Entropy of a five-state model with exclusions on the square lattice

Each site of the infinite square lattice is in one of the states a, b, c, d, e. Nearest neighbours may not form the pairs ae, bc, bd, cd, ce or de, in either order. All allowed configurations have weight 1. Bound κ = lim Z^(1/N), where Z sums these weights on a rectangle of N sites with free boundaries. The entropy per site is ln κ.

Bounds are rounded outwards (lower ones down, upper ones up), and the gaps between them come from the printed numbers.

Let λₙ and μₙ be the growth factors of Z per row on an open strip and on a cylinder, with rows of n sites. Building Z column by column instead uses a matrix S that is symmetric, because the weights are mirror symmetric. Rayleigh's principle for S, with half of a strip as trial vector, gives κ^(n−m) ≥ λₙ/λₘ for odd m < n, and tr Sⁿ gives κⁿ ≤ μₙ for even n (Calkin–Wilf).

Each growth factor is the top eigenvalue of a transfer matrix T. Rows equivalent under spatial symmetry or exchanging c with d form one class. Entry (i, j) sums the weights of all rows of class j that can follow one of class i. Rows that are forbidden, or that nothing can follow, are left out.

Strip of 1, on a, b, c, e: T = [1 1 2 0; 1 1 0 1; 1 0 1 0; 0 1 0 1] has the characteristic factor x⁴ − 4x³ + 2x² + 4x − 1, so λ₁ ≈ 2.8478.
Strip of 2, on aa, ab, ac, bb, be, cc, ee: T = [1 2 4 1 0 2 0; 1 2 2 1 1 0 0; 1 1 3 0 0 1 0; 1 2 0 1 2 0 1; 0 1 0 1 2 0 1; 1 0 2 0 0 1 0; 0 0 0 1 2 0 1] maps (52, 38, 33, 33, 19, 22, 13) to (337, 246, 211, 212, 122, 140, 84), so 140/22 ≤ λ₂ ≤ 337/52. Numerically, λ₂ ≈ 6.4330. Closing it changes nothing, so μ₂ = λ₂.
Cylinder of 3, on aaa, aab, aac, abb, acc, bbb, bbe, bee, ccc, eee: T = [1 3 6 3 6 1 0 0 2 0; 1 3 4 3 2 1 1 0 0 0; 1 2 5 1 4 0 0 0 1 0; 1 3 2 3 0 1 2 1 0 0; 1 1 4 0 3 0 0 0 1 0; 1 3 0 3 0 1 3 3 0 1; 0 1 0 2 0 1 3 3 0 1; 0 0 0 1 0 1 3 3 0 1; 1 0 3 0 3 0 0 0 1 0; 0 0 0 0 0 1 3 3 0 1] maps (47, 34, 31, 28, 22, 27, 16, 11, 17, 9) to (612, 444, 403, 365, 288, 350, 207, 145, 223, 117), so 207/16 ≤ μ₃ ≤ 145/11. Numerically, μ₃ ≈ 13.034.

Each eigenvalue lies between a Rayleigh quotient and the largest ratio (Tv)ᵢ/vᵢ of a positive vector (Collatz–Wielandt), and what follows uses those enclosures unrounded, or the exact values. The table takes the best m, and gives the least gap so far in ln κ over the entropy, Δ ≈ 0.842 per site. The time at n = 5 includes finding μ₅.
n | m | κ ≥ | κ ≤ | gap/Δ | time
2 | 1 | 2.2589 | 2.5364 | 14% | <0.01 s
3 | 1 | 2.2843 | – | 12% | <0.01 s
4 | 3 | 2.3161 | 2.3387 | 1.2% | <0.01 s
5 | 3 | 2.3177 | – | 1.1% | 0.04 s
6 | 5 | 2.3205 | 2.3239 | 0.17% | 0.3 s
7 | 5 | 2.3207 | – | 0.16% | 0.5 s
8 | 7 | 2.32133 | 2.32200 | 0.034% | 11 s

The trial vector may also weight the states a, b, c, d, e along each side of the strip: (4, 3, 3, 3, 2) lifts √(λ₃/λ₁) from 2.2843 to 2.3205, and (4, 3, 3, 3, 2) lifts √(λ₅/λ₃) from 2.31773 to 2.32159.

Altogether 2.32159 ≤ κ ≤ 2.32200, so 0.84225 ≤ ln κ ≤ 0.84243. With activities exp(∓0.05) for state a, μ₈ gives κ ≤ 2.25580 and κ ≤ 2.39147. By convexity, with κ ≥ 2.32159, its share ρ of the sites obeys 0.574 ≤ ρ ≤ 0.594.